A moment bootstrap for the infinite-U Hubbard model on the face-centred cubic lattice at n = 5/6

Spin-½ electrons move on an infinite three-dimensional lattice, and the operators c are projected so that no site is doubly occupied. The bond vectors, in the lattice basis, are (1,0,0), (0,1,0), (0,0,1), (1,0,−1), (1,−1,0), (0,1,−1). Each site has twelve bonds.

  H = −Σ_bonds t T_ij,

with T_ij = Σ_σ (c†_iσ c_jσ + h.c.) and n_i = n_i↑ + n_i↓. Here t = 1. There are n = 5/6 electrons per site, and e is the ground-state energy per site. Which families of operators raise the lower bound on e most?

Bounds on e are rounded outwards (lower ones down, upper ones up), and a tiny safety margin can shift even round values. Gaps and percentages come from the rounded bounds.

For any operators O_a, the matrix ⟨O_a† O_b⟩ is positive semidefinite. The expectation values (moments) of a ground state averaged over the symmetries of H obey this. So the least energy of all symmetric moments that do, and that have the given density, is a lower bound, which a sum of squares certifies. Sites are named by position, so 100 is the site at (1,0,0). The equation of motion
  [c↑(111), H] = −[c↑(011) + c↑(012) + c↑(021) + c↑(101) + c↑(102) + c↑(110) + c↑(112) + c↑(120) + c↑(121) + c↑(201) + c↑(210) + c↑(211)] + 0.5 n(111) [c↑(011) + c↑(012) + c↑(021) + c↑(101) + c↑(102) + c↑(110) + c↑(112) + c↑(120) + c↑(121) + c↑(201) + c↑(210) + c↑(211)] − (S(111)·σ [c(011) + c(012) + c(021) + c(101) + c(102) + c(110) + c(112) + c(120) + c(121) + c(201) + c(210) + c(211)])↑
suggests which O to try, with S_i the spin at i and σ the Pauli matrices.

Positive density matrices on single bonds, kept throughout, give e ≥ −2.0001. At that optimum the amplitudes g = ⟨c†_i↑ c_j↑⟩ around a site have Σg² = 12 × 0.083² ≈ 0.083, within Pauli's limit ⟨n↑⟩(1 − ⟨n↑⟩) = 0.417 × 0.583 ≈ 0.243. Operators are taken from windows: those of radius 0 and 1, counted in bonds, around the sites 002 003 011 012 101 102 110 111 hold 8 and 44 sites. Taking as O every c_i and c†_i in the largest window gives −1.2369. That optimum has Σg² = 12 × 0.052² ≈ 0.032. The site is empty, spin up or spin down with probabilities 0.1667, 0.41665 and 0.41665, and Cauchy–Schwarz limits Σg² to 0.1667 × 0.41665 ≈ 0.069.

Upper bounds come from trial states. Uncorrelated sites, filled at random, have energy 0. A Fermi sea with one fixed spin direction on each site (a net spin of 0.42 per site) gives e ≤ −0.6047. Separate rods holding 13/24 of the bonds, in matrix-product states of bond dimension 120, give e ≤ −0.6021. A gap is the distance from a lower bound to −0.6047, relative to the energy 0.6047 gained over the uncorrelated sites.

Each round now tries every remaining family and keeps the best. One-site operators fill the window of radius 1, and the others that of radius 0, which has 18 bonds. Here a pair i, j is a bond; a triple i, j, k is any three connected sites; l is two bonds from i; ñ_i = n_i − 2/3. Adjoints and all spin components are included. The 5-site ρ is the density matrix of the sites 010 011 100 101 110. Each entry is the rise of the rounded lower bound, in percent of the distance 0.6322 from −1.2369 to the upper bound, and 0 stands for anything under 0.05.
family | new moments at first | round 1 | round 2 | round 3 | round 4
{n_i, S_i, c†_i c_j} | 100 | 0 | 0.5 | 0 | 0
c_i c_j | 22 | 0 | 0.7 | 0 | 0
ñ_i c_j | 64 | 1.6 | 1.0 | kept | kept
S_i c_j | 86 | 14.0 | kept | kept | kept
ñ_i ñ_j | 14 | 0 | 0 | 0 | 0
ñ_i ñ_j c_k | 317 | 1.0 | 1.0 | 0.2 | 0.1
c_i c_l | 15 | 0 | 0 | 0.1 | 0.1
5-site ρ | 92 | 0 | 0.8 | 0.3 | kept
Once S_i c_j is in, the gain from 5-site ρ grows from 0% to 0.8%. Once S_i c_j is in, the gain from c_i c_j grows from 0% to 0.7%.

In the ladder each row adds to those above it. The last columns are some uncertified means at one optimum. Sums and limits use their unrounded values.
added | moments | largest matrix | seconds for this solve alone | lower bound | gap | T_ij | S_i·S_j | Σg² | its Cauchy–Schwarz limit
bonds only | 4 | 2 | <0.1 | −2.0001 | 231% | 0.333 | −0.254 | 0.083 | 0.069
c_i | 19 | 44 | <0.1 | −1.2369 | 105% | 0.206 | −0.182 | 0.032 | 0.069
S_i c_j | 105 | 80 | 0.3 | −1.1485 | 90% | 0.191 | −0.040 | 0.027 | 0.069
ñ_i c_j | 207 | 116 | 0.5 | −1.1422 | 89% | 0.190 | −0.048 | 0.027 | 0.069
5-site ρ | 268 | 116 | 0.9 | −1.1400 | 89% | 0.190 | −0.047 | 0.027 | 0.069
ñ_i ñ_j c_k | 644 | 230 | 9 | −1.1392 | 88% | 0.190 | −0.048 | 0.027 | 0.069
all the others at once | 744 | 230 | 8 | −1.1387 | 88% | 0.190 | −0.044 | 0.027 | 0.069
A spin with twelve neighbours has Σ_j S_i·S_j ≥ −3.5. In the row 'bonds only', a site holds a spin with probability 0.833, which allows −2.916, yet the sum is −3.043. The later rows respect this to 0.01.

From the bound −1.1392 after round 4, leaving out c_i costs 0.1881; S_i c_j costs 0.0817; 5-site ρ costs 0.0016; ñ_i c_j costs 0.0015; ñ_i ñ_j c_k costs 0.0008.

Result: −1.1387 ≤ e ≤ −0.6047, a gap of 88%.